Relaxation of a shock in a biased exclusion process with up to 3 particles a site

A particle hops from a site with a to a neighbour with b at rate u(a)v(b) times 4/5 to the right and 1/5 to the left, where u(1…3) = 2, 2, 1 and v(0…2) = 1, 2, 2. Detailed balance makes minus the generator similar to a symmetric H = Σhᵢ on the infinite chain. Bound Δ, the infimum of its positive spectrum over finite changes to the empty chain, the full chain and the kink that is empty on the left and full on the right.

All bounds are rounded outwards (lower ones down, upper ones up). The percentage width comes from the printed bounds, as does the percentage after “more than”, which is rounded up.

By occupations, minus the generator has these nonzero blocks on one bond:
01 10 (and 1 more with this spectrum): [[2,−2], [−8,8]]/5, eigenvalues 0, 2
02 11 20 (and 1 more with this spectrum): [[2,−2,0], [−16,20,−4], [0,−8,8]]/5, characteristic polynomial x(25x² − 150x + 152), eigenvalues 0, (15 − √73)/5, (15 + √73)/5
03 12 21 30: [[1,−1,0,0], [−16,20,−4,0], [0,−16,20,−4], [0,0,−4,4]]/5, characteristic polynomial x(25x³ − 225x² + 508x − 224), eigenvalues 0, 0.581, 2.70, 5.72
The largest eigenvalue of any block is at most 29/5. The slowest blocks on two bonds are
001 010 100 (and 1 more with this spectrum): [[2,−2,0], [−8,10,−2], [0,−8,8]]/5, eigenvalues 0, 6/5, 14/5
002 011 020 101 110 200 (and 1 more with this spectrum): [[2,−2,0,0,0,0], [−16,22,−4,−2,0,0], [0,−8,10,0,−2,0], [0,−8,0,10,−2,0], [0,0,−16,−8,28,−4], [0,0,0,0,−8,8]]/5, characteristic polynomial x(x − 2)(5x² − 30x + 24)(25x² − 200x + 252), eigenvalues 0, (15 − √105)/5, (20 − 2√37)/5, 2, (15 + √105)/5, …
3 particles (and 1 more with this spectrum): eigenvalues 0, 0.545, 0.684, 1.37, 1.78, …
4 particles (and 1 more with this spectrum): eigenvalues 0, 0.607, 0.925, 1.34, 1.58, …

Upper bounds. A lone particle or hole has the band w(1 − (4/5)cos k), with w = 2, so Δ ≤ 2/5. A kink's sector has exactly one zero mode, so by min–max the second level of any truncation is at least Δ. The configurations …0033…, …001233…, …0010233…, …002133…, …0013233… give [[1,−1,0,0,0], [−16,24,−2,−4,−2], [0,−8,14,0,0], [0,−16,0,24,0], [0,−8,0,0,14]]/5, whose lowest level is about 0.0303 and whose second is at most 2.16. A droplet, a few particles in the empty chain or holes in the full one, has no zero mode, so its first level counts. It is taken up to translation, at k = 0. Keeping more and more configurations, and leaving out sectors that repeat a last bound:
sector of | configurations kept | Δ ≤ | seconds, including any abandoned larger truncations
…0033… | 5, 22, 198 | 2.16, 0.669, 0.455 | 0.6
…00133… | 7, 27, 232 | 1.53, 0.857, 0.542 | 0.7
…00200… | 3, 5, 9, 15, 31 | 0.828, 0.750, 0.724, 0.721, 0.721 | 0.04
…00300… | 6, 15, 45, 120, 496 | 0.596, 0.576, 0.574, 0.574, 0.574 | 1
…003100… | 10, 31, 122, 441 | 1.11, 0.712, 0.686, 0.686 | 1
…330233… | 10, 31, 122, 441 | 0.779, 0.699, 0.686, 0.686 | 1

Lower bounds. Let εₘ be the least nonzero level of m consecutive terms with open ends. Terms more than 1 apart commute, so their products are ≥ 0, and ‖h‖ ≤ 29/5. Squaring the block and adding its translates, as Knabe did, then gives Δ ≥ (mεₘ − 29/5)/(m − 1), which no length below makes positive. More flexibly, a semidefinite program makes Σᵢⱼhᵢhⱼ/(m − |i − j|) − γΣhᵢ/m + Y⊗1 − 1⊗Y ≥ 0 on the block, where Y acts on the excited states of m − 1 terms, within each class of strings that they connect. Over all translates Y cancels and only distant products are missing, so H² ≥ γH and Δ ≥ γ.
m | largest matrix | εₘ ≥ | particles in it | unknowns in Y | γ | seconds
2 | 12 | 0.5448 | 3 | 14 | 0.296 | 0.07
3 | 44 | 0.5118 | 6 | 258 | 0.3926 | 0.3
4 | 155 | 0.4965 | 6 | 3918 | 0.3977 | 19
5 | 580 | 0.4802 | 9 | – | not run | 1

What mattered at m = 3. Each version of that inequality is limited by a worst block state (uncertified), whose products at distance 0, 1, … add up to about the best γ, in units of its energy. With Y = 0 it has 27, 46, 27% of its energy on successive terms (averaged over degenerate states), whereas Y forces equal shares.
version | % of its energy in the leading parts of h, by particles n on the bond | products by distance | γ
Y = 0 | n = 3: 40, n = 1: 25, n = 5: 25, n = 2: 5, the rest: 5 | 1.666, −1.425, 0.001 | 0.242
no products beyond distance 1 | n = 3: 42, n = 1: 25, n = 5: 25, n = 2: 4, the rest: 4 | 1.504, −1.139 | 0.364
full | n = 1: 35, n = 5: 35, n = 3: 24, n = 2: 3, the rest: 3 | 1.716, −1.330, 0.007 | 0.3926

So 0.3977 ≤ Δ ≤ 2/5, a width of 0.58% of the upper bound. No kink or droplet has a positive level more than 0.58% below the lower of the lone particle's and hole's bands.